Closing an energy window from both sides: 7 electrons in 8 orbitals of HOCH₂···H···AlH₂ with H1 1.21 Å from C and 1.95 Å from Al

The reacting complex HOCH₂···H···AlH₂, with H1 1.21 Å from C and 1.95 Å from Al, in a straight line. Bond lengths in Å: Al–H8, Al–H9 1.55. We keep 7 electrons in 8 localized ROHF/cc-pVDZ orbitals of the doublet, and freeze the other 26. Filled in the mean field: 1 = σ(H1–C), 2 = σ(Al–H8), 3 = σ(Al–H9). Half filled: 4 = sp(C) − sp(Al). Empty: 5 = p(Al), 6 = σ*(Al–H9), 7 = σ*(Al–H8), 8 = σ*(H1–C).

H = Σ h_pq E_pq + ½ Σ (pq|rs)(E_pq E_rs − δ_qr E_ps), where E_pq = a_p†a_q + b_p†b_q, and a and b annihilate up and down electrons. Our bounds are for this finite model, defined by these rounded integrals, with h_pq = h_qp, (pq|rs) = (qp|rs) = (rs|pq) and all others zero. Repulsion integrals under 15 were replaced by their mean field. All energies are in millihartree.
h11 = −2302, h22 = −2091, h33 = −2092, h44 = −1853, h55 = −1698, h66 = −1537, h77 = −1537, h88 = −1453, h12 = −20, h13 = −20, h14 = 63, h18 = −108, h23 = −57, h24 = 38, h26 = −71, h27 = 26, h34 = 38, h36 = 40, h37 = −72, h46 = 8, h47 = 9, h48 = −38, h56 = 4, h57 = 6, h58 = 9, h67 = −42, h68 = 35, h78 = 66
(11|11) = 628, (11|22) = 177, (11|33) = 177, (11|44) = 339, (11|55) = 209, (11|66) = 194, (11|77) = 194, (11|88) = 581, (22|22) = 543, (22|33) = 230, (22|44) = 256, (22|55) = 280, (22|66) = 267, (22|77) = 437, (22|88) = 186, (33|33) = 543, (33|44) = 258, (33|55) = 280, (33|66) = 436, (33|77) = 267, (33|88) = 186, (44|44) = 336, (44|55) = 275, (44|66) = 265, (44|77) = 265, (44|88) = 329, (55|55) = 313, (55|66) = 279, (55|77) = 279, (55|88) = 213, (66|66) = 397, (66|77) = 278, (66|88) = 200, (77|77) = 398, (77|88) = 200, (88|88) = 579
(14|14) = 59, (18|18) = 139, (24|24) = 22, (25|25) = 21, (26|26) = 18, (27|27) = 96, (34|34) = 23, (35|35) = 22, (36|36) = 95, (37|37) = 18, (45|45) = 32, (46|46) = 27, (47|47) = 27, (48|48) = 48, (56|56) = 20, (57|57) = 21, (67|67) = 23
(11|14) = 78, (11|18) = 63, (11|24) = −30, (11|34) = −30, (11|46) = 16, (11|47) = 15, (11|48) = −81, (11|67) = −23, (22|14) = −30, (22|24) = 46, (22|27) = −95, (22|36) = 27, (22|37) = 36, (22|46) = 25, (22|47) = −60, (22|48) = 41, (22|67) = 21, (22|68) = 15, (22|78) = −21, (33|14) = −30, (33|26) = 36, (33|27) = 27, (33|34) = 47, (33|36) = −94, (33|46) = −60, (33|47) = 25, (33|48) = 41, (33|67) = 21, (33|68) = −21, (44|14) = −19, (44|18) = 24, (44|24) = −25, (44|27) = 15, (44|34) = −25, (44|67) = −18, (55|14) = −34, (55|18) = 19, (55|27) = 24, (55|36) = 24, (55|48) = 37, (66|14) = −31, (66|18) = 17, (66|26) = 22, (66|27) = 23, (66|34) = 31, (66|36) = −70, (66|46) = −34, (66|48) = 38, (66|67) = 16, (77|14) = −31, (77|18) = 17, (77|24) = 30, (77|27) = −71, (77|36) = 23, (77|37) = 22, (77|47) = −34, (77|48) = 38, (77|67) = 16, (88|14) = 65, (88|18) = 63, (88|24) = −27, (88|34) = −27, (88|48) = −79, (88|67) = −20
(14|18) = −39, (14|48) = −42, (18|48) = 29, (24|27) = −33, (25|45) = −15, (25|57) = 18, (26|67) = 15, (27|47) = 24, (34|36) = −33, (35|45) = −15, (35|56) = 18, (36|46) = 25, (46|47) = −15

We want a narrow window on the energy E of the lowest doublet. Is the lower bound or the trial state more at fault? The variational 2-RDM (two-electron reduced density matrix) lower bound, or bootstrap, is a semidefinite program. Its unknowns are the one- and two-body moments (expectation values), and it minimizes ⟨H⟩ under conditions that the true state meets. The moments that it finds, the minimizer, need not be those of any state. They can be taken real, and averaged over spin rotations. For an open shell, averaging over rotations makes the program smaller but the bound weaker. We start with the sum rules ⟨N⟩ = 7, ⟨E_pq N⟩ = 7⟨E_pq⟩ and ⟨S²⟩ = ¾, and with ⟨O†O⟩ ≥ 0 for every O that removes two electrons (the P condition), adds two (Q) or moves one (G). At each step we try further conditions, going on to larger ones, up to a limit, if none gains much. We shortlist them by their results, and from that list keep the cheapest that gains at least three quarters as much as the best. We then try some larger trial states, and take the smallest that would gain more than that condition did. As if full CI were out of reach, we allow at most 1999 coefficients.

For orbital 1, say, n1 = E11, m1 = 2 − n1, q1 = n1 − 1, S1 is its spin, and z1, s1 and d1 project on zero, single and double occupation. A configuration lists the number of electrons in each orbital. The upper bound comes from a cheap configuration-interaction (CI) trial state, here CI in the configurations 22210000, 02210002, 20210020, 22010200, 12210001, 02220001, 22020100 and 20220010, at −9205.038. Its main configurations, with their weights rounded down, are 22210000 97.2%, 20210020 0.65%, 02210002 0.65%, 22010200 0.64%, 12210001 0.40%, 22020100 0.13%. We start from the minimizer's likeliest configuration, and add others, now and later, in order of their gains in perturbation theory. Numbers are computed in floating point unless they are called proved. Proved bounds are rounded outwards. Unproved energies and gains can be off by 1 in their last digit, as we round them so that they add up. Working uses the printed numbers, an expectation value given without working uses the unrounded moments, and a 0 may be a small number rounded.

Step 1. P, Q and G give −9220.772, which leaves a gap of 15.734. We show a few of the moments, rounded, in units of 10⁻⁴. We mostly pick ones that differ a lot from the trial state's, or that a test below depends on.
moment | meaning | trial state | minimizer
d8 | σ*(H1–C) doubly occupied | 66 | 113
n5 | electrons in p(Al) | 0 | 990
s4 | orbital 4 singly occupied | 9965 | 9108
m1n8 | holes in σ(H1–C) times electrons in σ*(H1–C) | 322 | 455
S4·S8 | spin correlation of orbital 4 and σ*(H1–C) | −21 | −75
E81 | an electron from σ(H1–C) to σ*(H1–C) | 3 | 26
E63² | a pair from σ(Al–H9) to σ*(Al–H9) | −1590 | −1944
Against the trial state, the minimizer changes the terms of H that move no electrons by +30.71. Among the others, it saves most on moving an electron from σ(H1–C) to σ*(H1–C) (−3.74), then a pair from σ(Al–H9) to σ*(Al–H9) (−3.36), then a pair from σ(Al–H8) to σ*(Al–H8) (−3.34).

Erdahl's T1 condition is ⟨O†O + OO†⟩ ≥ 0 for any sum O of products of three annihilators. The three-body terms cancel. T2 is like T1, but for products of a creator followed by two annihilators. The negative eigenvalues of the whole T1 matrix, over spin orbitals, add up to −3584 in those units, with most weight on products of the orbitals 148 (7%), 356 (6%), 247 (5%) and 257 (5%). Those of T2 add up to −15447, led by 8†48 (2%), 2†25 (2%), 1†14 (2%) and 3†27 (2%).

To find the numbered tests, we scan thousands of simple inequalities at the minimizer, and pick a few that it breaks, favouring short ones with a large estimated gain.

(1) An odd number of electrons in σ(H1–C), orbital 4 and σ*(H1–C) leaves a net spin. With Y = m1 − q4 − n8 and T = S1 + S4 + S8, Y + 2Tz is odd, so its square is at least 1, and averaging over rotations gives 3Y² + 4T² ≥ 3.
⟨Y²⟩ = ⟨1 + m1 + n8 + 2 z1 − s4 + 2 d8 − 2 m1q4 − 2 m1n8 + 2 q4n8⟩ = 10000 + 260 + 240 + 2(124) − 9108 + 2(113) − 2(1) − 2(455) + 2(−45) = 864
⟨T²⟩ = ⟨¾ s1 + ¾ s4 + ¾ s8 + 2 S1·S4 + 2 S1·S8 + 2 S4·S8⟩ = ¾(12) + ¾(9108) + ¾(15) + 2(−56) + 2(2) + 2(−75) ≈ 6593
⟨3Y² + 4T² − 3⟩ = 3(864) + 4(6593) − 30000 = −1036, which is impossible. The trial state gives 0.

(2) W = S4·S8 − S5·S8 vanishes unless σ*(H1–C) has an unpaired electron. If only orbital 4 has one too, W ≥ −¾, and if only 5 has, W ≥ −¼. If both have, W is 0 in the quartet and ±½√3 in the doublets. So, rounding down, W ≥ −⅞ s8.
⟨⅞ s8 + S4·S8 − S5·S8⟩ = ⅞(15) + (−75) − 25 ≈ −87, which is impossible. The trial state gives 22.7.

T2′ extends T2 by letting each of its two squares add its own single annihilators, on any of the same orbitals, to O. Braces limit O to some orbitals. Three sets in braces give the orbitals for each of O's three factors. Doublet or quartet limits O to that spin. We can ask that a few orbitals have a positive reduced density matrix, with only the electron numbers and spins that the other orbitals can complete. Its higher moments are new unknowns, shared with any other condition on those orbitals.
A condition's cost is its number of Lagrange multipliers: one for an equation or inequality, and r(r + 1)/2 for each spin block with r rows, which makes 6304 for P, Q and G. Its least eigenvalue is that of its matrix at the current minimizer, in the moments' units, with a row for each distinct product of operators. Its gain is the rise in the bound when we add it and solve again. A density matrix has a row for each allowed state. Higher moments are chosen to make the least eigenvalue as large as possible, even where kept conditions share them.
To search for good orbitals for a type of condition, we estimate the gains of many choices, solve with up to three of the most promising, and list the best. Other candidates may just take the orbitals of a numbered test. In all we solve with 11 conditions, and list 7.
condition | cost | least eigenvalue | gain
(1) for every choice of orbitals | 56 | – | 0.537
T2′ on {1,4} | 81 | −33 | 0.223
density matrix of {4,5,8} | 105 | −3.6 | 0.231
density matrix of {1,4,8} | 105 | −4.3 | 2.104
doublet T1 on {5}{2,3}{2,3,4,6,7} | 136 | −80 | 1.282
quartet T1 on {1,2,4,6,7,8} | 210 | −50 | 0.652
T2 on {1,2,3,4,8}†{1,8}{4,8} | 750 | −66 | 1.707
We keep the density matrix of {1,4,8}, and the gap falls to 13.630.

We can also lower the upper bound. The trial state has 9 coefficients, one for each spin-adapted configuration, and we try some with more.
trial state | coefficients | fall in energy
the same CI with 22100200, 21200020, 12200002 and 21202000 added | 13 | 2.645
CI with at most one singly occupied orbital | 280 | 1.883
multireference CISD (up to two electrons moved from 22210000 or 20210020) | 470 | 5.262
CISDT (up to three electrons moved from 22210000) | 984 | 5.179
We move to the same CI with 22100200, 21200020, 12200002 and 21202000 added, at −9207.683, and the gap falls to 10.985.

Step 2.
moment | meaning | trial state | minimizer
n5 | electrons in p(Al) | 31 | 800
q4 | excess electrons in orbital 4 | 0 | −651
z2 | σ(Al–H8) empty | 79 | 159
z3 | σ(Al–H9) empty | 78 | 159
E63² | a pair from σ(Al–H9) to σ*(Al–H9) | −1587 | −1919

The negative eigenvalues of T1 add up to −2938, led by 356 (7%), 247 (7%), 257 (6%) and 345 (4%). Those of T2 add up to −12800, led by 2†25 (2%), 3†35 (2%), 2†24 (2%) and 3†34 (2%).

(3) Let T = S2 + S3 + S4, the spin of σ(Al–H8), σ(Al–H9) and orbital 4, and X = s4 − s2 − s3. If just 4 is singly occupied, X = 1 and a spin is left over, so T² ≥ ¾. Otherwise X ≤ 0. So T² ≥ ¾X.
⟨T² − ¾X⟩ = ⟨(3/2) s2 + (3/2) s3 + 2 S2·S3 + 2 S2·S4 + 2 S3·S4⟩ = (3/2)(13) + (3/2)(20) + 2(1) + 2(−50) + 2(−56) = −160.5, which is impossible. The trial state gives 46. Mixing in 160.5/206.5 ≈ 78% of the trial state would repair it, so alone it can close at most that much of the gap.

(4) The spin of orbital 4 can couple to σ(Al–H8) only while that holds one electron, and S2·S4 is −¾ in a singlet and ¼ in a triplet. So S2·S4 ≥ −¾ s2.
⟨¾ s2 + S2·S4⟩ = ¾(13) + (−50) ≈ −40, which is impossible. The trial state gives 17.3. So alone it can close at most 40/57.3 ≈ 70% of the gap.

We solve with 13 conditions, and list 9.
condition | cost | least eigenvalue | gain
(4) alone | 1 | – | 0.076
(3) alone | 1 | – | 0.132
density matrix of {2,4} | 15 | −6.8 | 0.147
density matrix of {2,3,4} | 105 | −3.5 | 0.397
T2′ on {3,4,6} | 606 | −79 | 0.789
quartet T1 on {1,2,3,4,6,7,8} | 630 | −35 | 0.309
T2 on {1,2,3,4,8}†{1,8}{4,8} | 750 | −17 | 0.102
density matrix of {2,3,4,6} | 944 | −2.1 | 2.918
doublet T1 on {3,5,7}{4,5,7}{2,4,6,7} | 990 | −63 | 1.545
The last addition has cut the gain of T2 on {1,2,3,4,8}†{1,8}{4,8} from 1.707 to 0.102. We keep the density matrix of {2,3,4,6}, and the gap falls to 8.067.

trial state | coefficients | fall in energy
the same CI with 22012000 and 22102000 added | 15 | 0.900
CI with a fixed number of electrons in each group of orbitals (2 in {1,8}, 2 in {2,7}, 2 in {3,6}, 1 in {4,5}) | 152 | −5.971
CISD (up to two electrons moved from 22210000) | 278 | 2.125
multireference CISD (up to two electrons moved from 22210000, 02210002 or 20210020) | 657 | 2.915
The condition gained more, so the trial state stays.

Step 3.
moment | meaning | trial state | minimizer
n5 | electrons in p(Al) | 31 | 546
q4 | excess electrons in orbital 4 | 0 | −388
q4n5 | excess electrons in orbital 4 times electrons in p(Al) | −31 | −449
S5·S7 | spin correlation of p(Al) and σ*(Al–H8) | 0 | 28
E72² | a pair from σ(Al–H8) to σ*(Al–H8) | −1600 | −1807
Against the trial state, the minimizer changes the terms of H that move no electrons by +17.20. Among the others, it saves most on moving a pair from σ(Al–H8) to σ*(Al–H8) (−1.99), then two electrons from σ(Al–H9) and orbital 4 to p(Al) (−1.99), then a pair from σ(Al–H9) to σ*(Al–H9) (−1.87).

The negative eigenvalues of T1 add up to −1957, led by 147 (8%), 257 (7%), 356 (7%) and 247 (5%). Those of T2 add up to −8788, led by 2†25 (3%), 5†27 (3%), 7†27 (2%) and 8†47 (2%).

(5) An odd number of electrons in σ(Al–H8), orbital 4, p(Al) and σ*(Al–H8) leaves a net spin. With Y = m2 − q4 − n5 − n7 and T = S2 + S4 − S5 + S7, Y + 2Tz is odd, so 3Y² + 4T² ≥ 3.
⟨Y²⟩ = ⟨1 + m2 + n5 + n7 + 2 z2 − s4 + 2 d5 + 2 d7 − 2 m2q4 − 2 m2n5 − 2 m2n7 + 2 q4n5 + 2 q4n7 + 2 n5n7⟩ = 10000 + 297 + 546 + 240 + 2(138) − 9536 + 2(139) + 2(108) − 2(−162) − 2(344) − 2(471) + 2(−449) + 2(−163) + 2(222) = 231
⟨T²⟩ = ⟨¾ s2 + ¾ s4 + ¾ s5 + ¾ s7 + 2 S2·S4 − 2 S2·S5 + 2 S2·S7 − 2 S4·S5 + 2 S4·S7 − 2 S5·S7⟩ = ¾(21) + ¾(9536) + ¾(268) + ¾(23) + 2(−13) − 2(1) + 2(−1) − 2(22) + 2(−16) − 2(28) = 7224
⟨3Y² + 4T² − 3⟩ = 3(231) + 4(7224) − 30000 = −411, which is impossible. The trial state gives 0.

(6) The spin of p(Al) can couple to σ*(Al–H8) only while that holds one electron. So S5·S7 ≤ ¼ s7.
⟨¼ s7 − S5·S7⟩ = ¼(23) − 28 = −22.25, which is impossible. The trial state gives 3.3.

We solve with 12 conditions, and list 8.
condition | cost | least eigenvalue | gain
(5) alone | 1 | – | 0.063
(6) alone | 1 | – | 0.052
(6) for every choice of orbitals | 56 | – | 0.064
quartet T1 on {1,2,4,6,7,8} | 210 | −24 | 0.105
T2 on {2,4,5}†{1,2}{4,5} | 378 | −41 | 0.400
T2′ on {2,4,7} | 606 | −83 | 0.667
density matrix of {2,4,5,7} | 944 | −1.8 | 1.683
doublet T1 on {3,5,7}{4,5,7}{2,4,6,7} | 990 | −52 | 0.882
We keep the density matrix of {2,4,5,7}, and the gap falls to 6.384.

trial state | coefficients | fall in energy
the same CI with 22012000 and 22102000 added | 15 | 0.900
the same CI with 22012000, 22102000, 20212000, 22010020, 20210200, 00210022, 02010202 and 20010220 added | 21 | 1.944
multireference CISD (up to two electrons moved from 22210000, 02210002 or 20210020) | 657 | 2.915
CISDTQ (up to four electrons moved from 22210000) | 1835 | 3.238
We move to the same CI with 22012000, 22102000, 20212000, 22010020, 20210200, 00210022, 02010202 and 20010220 added, at −9209.627, and the gap falls to 4.440.

Step 4.
moment | meaning | trial state | minimizer
n5 | electrons in p(Al) | 66 | 262
q4 | excess electrons in orbital 4 | −9 | −134
m2n7 | holes in σ(Al–H8) times electrons in σ*(Al–H8) | 312 | 404
n6n7 | electrons in σ*(Al–H9) times electrons in σ*(Al–H8) | 2 | 64
E63² | a pair from σ(Al–H9) to σ*(Al–H9) | −1619 | −1788

The negative eigenvalues of T1 add up to −1577, led by 356 (6%), 148 (5%), 128 (4%) and 127 (4%). Those of T2 add up to −6982, led by 7†28 (2%), 8†17 (2%), 8†18 (2%) and 1†14 (2%).

(7) This tests the amplitude for moving a pair from σ*(Al–H9) to σ*(Al–H8) with the T2′ operators u = E67a2, v = E76a2 and w = m1a2, writing (u,v) for ⟨u†v + vu†⟩.
(u,u) = ⟨n7 + ½ m2n6 − ½ m2n7 − ½ n6n7 − 2 S6·S7⟩ = 213 + ½(52) − ½(404) − ½(64) − 2(8) = −11, which is already impossible
(v,v) = ⟨n6 − ½ m2n6 + ½ m2n7 − ½ n6n7 − 2 S6·S7⟩ = 225 − ½(52) + ½(404) − ½(64) − 2(8) = 353
(w,w) = ⟨m1 + 2 z1⟩ = 234 + 2(89) = 412
(u,v) = ⟨E76²⟩ = 67
(u,w) = ⟨E76m1⟩ = −54
(v,w) = ⟨E76m1⟩ = −54
For O = 11u − 2v + w, (O,O) = 121(−11) + 4(353) + 412 − 44(67) + 22(−54) − 4(−54) = −3427, which is impossible. The trial state gives 1619.

We solve with 19 conditions, and list 9. From a long list like this one we also drop some at random, but never the best of all.
condition | cost | least eigenvalue | gain
T1 on {2,3,4,7} | 220 | −14 | 0.116
density matrices of {1,4,7}, {3,4,7}, {4,6,7} and {4,7,8} | 420 | −3.2 | 0.380
doublet T1 on {1,4,7}{1,7,8}{1,2,4,7} | 496 | −40 | 0.126
density matrix of {1,2,6,7} | 944 | −0.70 | 0.183
doublet T1 on {3,5,7}{4,5,7}{2,4,6,7} | 990 | −30 | 0.267
T1 on {2,3,4,5,6,7} | 2695 | −35 | 0.604
T1 on {1,2,3,4,6,7,8} | 6958 | −50 | 0.919
doublet T1 on {1,3,4,6}{4,5,7,8}{1,2,3,5,7,8} | 7503 | −49 | 0.747
T2′ on {1,6,7,8}†{4,6,7}{2,3,4,6,8} | 8197 | −45 | 0.460
We keep T1 on {1,2,3,4,6,7,8}, and the gap falls to 3.521.

trial state | coefficients | fall in energy
CISD (up to two electrons moved from 22210000) | 278 | 0.181
CISDT (up to three electrons moved from 22210000) | 984 | 0.590
CI with at most three singly occupied orbitals | 1400 | 1.297
CISDTQ (up to four electrons moved from 22210000) | 1835 | 1.294
We move to CI with at most three singly occupied orbitals, at −9210.924, and the gap falls to 2.224.

Step 5.
moment | meaning | trial state | minimizer
n5 | electrons in p(Al) | 97 | 254
q4 | excess electrons in orbital 4 | −16 | −131
S1·S5 | spin correlation of σ(H1–C) and p(Al) | 0 | 16
S5·S6 | spin correlation of p(Al) and σ*(Al–H9) | 0 | 10
E53E54 | electrons from σ(Al–H9) to p(Al) and from orbital 4 to p(Al) | 409 | 676
Against the trial state, the minimizer changes the terms of H that move no electrons by +6.22. Among the others, it saves most on moving two electrons from σ(Al–H9) and orbital 4 to p(Al) (−0.80), then a pair from σ(Al–H9) to σ*(Al–H9) (−0.73), then a pair from σ(Al–H8) to σ*(Al–H8) (−0.64).

The negative eigenvalues of T1 add up to −492, led by 356 (17%), 148 (10%), 158 (9%) and 257 (9%). Those of T2 add up to −2380, led by 3†35 (5%), 5†36 (3%), 1†14 (2%) and 8†18 (2%).

(8) While p(Al) holds one electron, the other orbitals have spin 0 or 1, to make ½ in all. Then S5·S = ½(S² + S5² − (S − S5)²) is ¾ or −¼. So S5·S ≤ ¾ s5.
⟨S5·S⟩ = ⟨¾ s5 + S1·S5 + S2·S5 + S3·S5 + S4·S5 + S5·S6 + S5·S7 + S5·S8⟩ = ¾(67) + 16 + (−1) + (−7) + 2 + 10 + 0 + 10 ≈ 80
⟨¾ s5 − S5·S⟩ = ¾(67) − 80 = −29.75, which is impossible. The trial state gives 0.

We solve with 8 conditions, and list 6.
condition | cost | least eigenvalue | gain
(8) alone | 1 | – | 0.022
density matrix of {2,3,4,5} | 944 | −0.48 | 0.756
quartet T1 | 1596 | −13 | 0.057
T1 on {2,3,4,5,6,7,8} | 6958 | −19 | 0.407
doublet T1 on {1,3,4,6}{4,5,7,8}{1,2,3,5,7,8} | 7503 | −31 | 0.219
T2′ on {2,3,4,5,6} | 10455 | −48 | 0.614
We keep the density matrix of {2,3,4,5}, and the gap falls to 1.468.

trial state | coefficients | fall in energy
the same CI with 21110110, 21110011 and 21110101 added | 1415 | 0.004
the same CI with 21110110, 21110011, 21110101, 11112001, 11110021, 11210011, 11110201 and 12110101 added | 1440 | 0.006
The condition gained more, so the trial state stays.

We stop here, as the program now has too many unknowns.

These five additions cost 9895. Leaving out each addition in turn would lose 0.245, 0.885, 0.445, 0.928 and 0.756. For comparison, with the last trial state, P, Q and G would leave 3.608 with all of T1 at a cost of 15792, or 0.287 with all of T2′ at a cost of 164856.

For the member of the multiplet with Sz = S, which S₊ annihilates, instead of the average over rotations, P, Q and G alone would cost 18200 and leave an energy gap of 4.062.

For the conditions that we kept, the Lagrange multipliers write H as a constant plus terms with nonnegative expectation values (a sum-of-squares certificate, too long to print). Rounding them and the trial state, checking in exact arithmetic and rounding the result outwards proves −9212.392 ≤ E ≤ −9210.924.
Evaluating the certificate in the trial state shows where the remaining gap is, rounded so as to add up: 0.100 in P, 0.086 in Q, 0.430 in G, 0.033 in the density matrix of {1,4,8}, 0.123 in the density matrix of {2,3,4,6}, 0.081 in the density matrix of {2,4,5,7}, 0.553 in T1 on {1,2,3,4,6,7,8} and 0.062 in the density matrix of {2,3,4,5}. Full CI, which is affordable here, gives −9210.933, so 0.009 of the gap is the trial state's own error.